The first gap of a non-separable three-dimensional optical lattice, without searching the zone

An atom in the infinite continuum has H = −(∂x² + 0.75∂y² + ∂z²) + V, of period 2π in each coordinate, with

V = −1.5 C₁ − C₂ − 1.5 C₃ − 0.4 C₄ − 0.6 C₅
C₁ = cos x
C₂ = cos y
C₃ = cos z
C₄ = cos x cos y
C₅ = cos 2y cos z

All quantities are dimensionless, and Eₙ(k) is the nth Bloch level. Bound Δ = min E₂(k) − max E₁(k).

Bounds are rounded outwards (lower ones down, upper ones up). Percentages and bounds on Δ come from the printed numbers.

First compare with separable potentials. For factors in [−1, 1], a product falls short of 1 by at most the sum of their shortfalls, and is at most the mean of their squares. Both bounds are exact at the origin:

−1 + cos x + cos y ≤ C₄ ≤ 1/2 + (1/4) cos 2x + (1/4) cos 2y
−1 + cos 2y + cos z ≤ C₅ ≤ 1/2 + (1/4) cos 4y + (1/4) cos 2z
V ≥ V₋ = −0.5 − 1.5 cos x − 0.1 cos 2x − cos y − 0.1 cos 2y − 0.15 cos 4y − 1.5 cos z − 0.15 cos 2z
V ≤ V₊ = 1 − 1.9 cos x − 1.4 cos y − 0.6 cos 2y − 2.1 cos z

Their bands are sums of one-dimensional bands, whose edges are periodic or antiperiodic levels. Leaving out the constants:

axis | V₋: band 1 starts above | V₋: band 2 starts above | V₊: band 1 ends below
x | −0.736 | 0.662 | −0.989
y | −0.474 | 0.504 | −0.953
z | −0.751 | 0.678 | −1.140

So E₁ ≤ 1 − 0.989 − 0.953 − 1.14 = −2.082 and, exciting along y, E₂ ≥ −0.5 − 0.736 + 0.504 − 0.751 = −1.483. That proves Δ ≥ 0.599.

Next put walls at x, y, z = ±π. Every Bloch state is allowed by free (Neumann) walls, and every state within hard (Dirichlet) walls obeys any Bloch condition. So at all k, E₂ is at least the second free level N₂, and E₁ at most the first hard level D₁. The box's states separate by parity. Term by term, V ≥ v = −(1.5×1 + 1×1 + 1.5×1 + 0.4×1 + 0.6×1) = −5.

The factor cosⁿ(x/2) vanishes on the walls, and has ⟨−∂x²⟩ = n²/(8n − 4) and ⟨cos hx⟩ = n!²/[(n − h)!(n + h)!]. The product with n = 3, 4 and 3 has kinetic energy 9/20 + 3/7 + 9/20, and ⟨C₁⟩ = 3/4, ⟨C₂⟩ = 4/5, ⟨C₃⟩ = 3/4, ⟨C₄⟩ = 3/5 and ⟨C₅⟩ = 3/10. So D₁ ≤ −2.141, which with the bound from V₋ gives Δ ≥ 0.658.

N₂ is the least of the second all-even free level and the other parities' lowest ones.

In large bases of sines and cosines, Ritz's method and a Schur complement, with V ≥ −5 on the omitted functions, give:

walls | first function | its energy | lowest level | second level
free | 1 | 0 | [−2.214, −2.213] | [−0.290, −0.289]
free | sin(z/2) | 1 | [−0.743, −0.742] | –
free | sin(y/2) | 0.6875 | [−0.82869, −0.82868] | –
free | sin(x/2) | 1 | [−0.679, −0.678] | –
free | sin(y/2) sin(z/2) | 1.6875 | [0.372, 0.373] | –
free | sin(x/2) sin(z/2) | 2 | [0.776, 0.777] | –
free | sin(x/2) sin(y/2) | 1.5875 | [0.489, 0.490] | –
free | sin(x/2) sin(y/2) sin(z/2) | 2.5875 | [1.714, 1.715] | –
hard | cos(x/2) cos(y/2) cos(z/2) | −1.4125 | [−2.19329, −2.19328] | –

So N₂ ≥ −0.82869, from the sin(y/2) level, D₁ ≤ −2.19328, and Δ ≥ 1.36459. Conversely, E₂ ≤ −0.82868 at k = (0, 1/2, 0) and E₁ ≥ −2.19329 at (1/2, 1/2, 1/2), so Δ ≤ 1.36461. Reflected in the walls, a box's states are Bloch states, and here the walls lose nothing within the precision. Smaller bases, with at least one function for each level, fall short of that upper bound on Δ as follows.

kinetic energy up to | free functions | N₂ ≥ | D₁ ≤ | Δ ≥ | relative shortfall | time
1 | 13 | −4.24 | −1.41 | −2.83 | 307% | 91 ms
2.5 | 36 | −2.91 | −1.65 | −1.26 | 192% | 0.2 s
5 | 88 | −1.07 | −2.13 | 1.06 | 22% | 68 ms
10 | 213 | −0.8305 | −2.1913 | 1.3608 | 0.28% | 81 ms
20 | 548 | −0.82869 | −2.19328 | 1.36459 | 0.0015% | 0.2 s

Moving one pair of walls to 0 and 2π gives N₂ ≥ −2.206 and D₁ ≤ −0.662 for x; N₂ ≥ −2.21 and D₁ ≤ −0.798 for y; N₂ ≥ −2.205 and D₁ ≤ −0.729 for z. Each of these fails to separate the bands.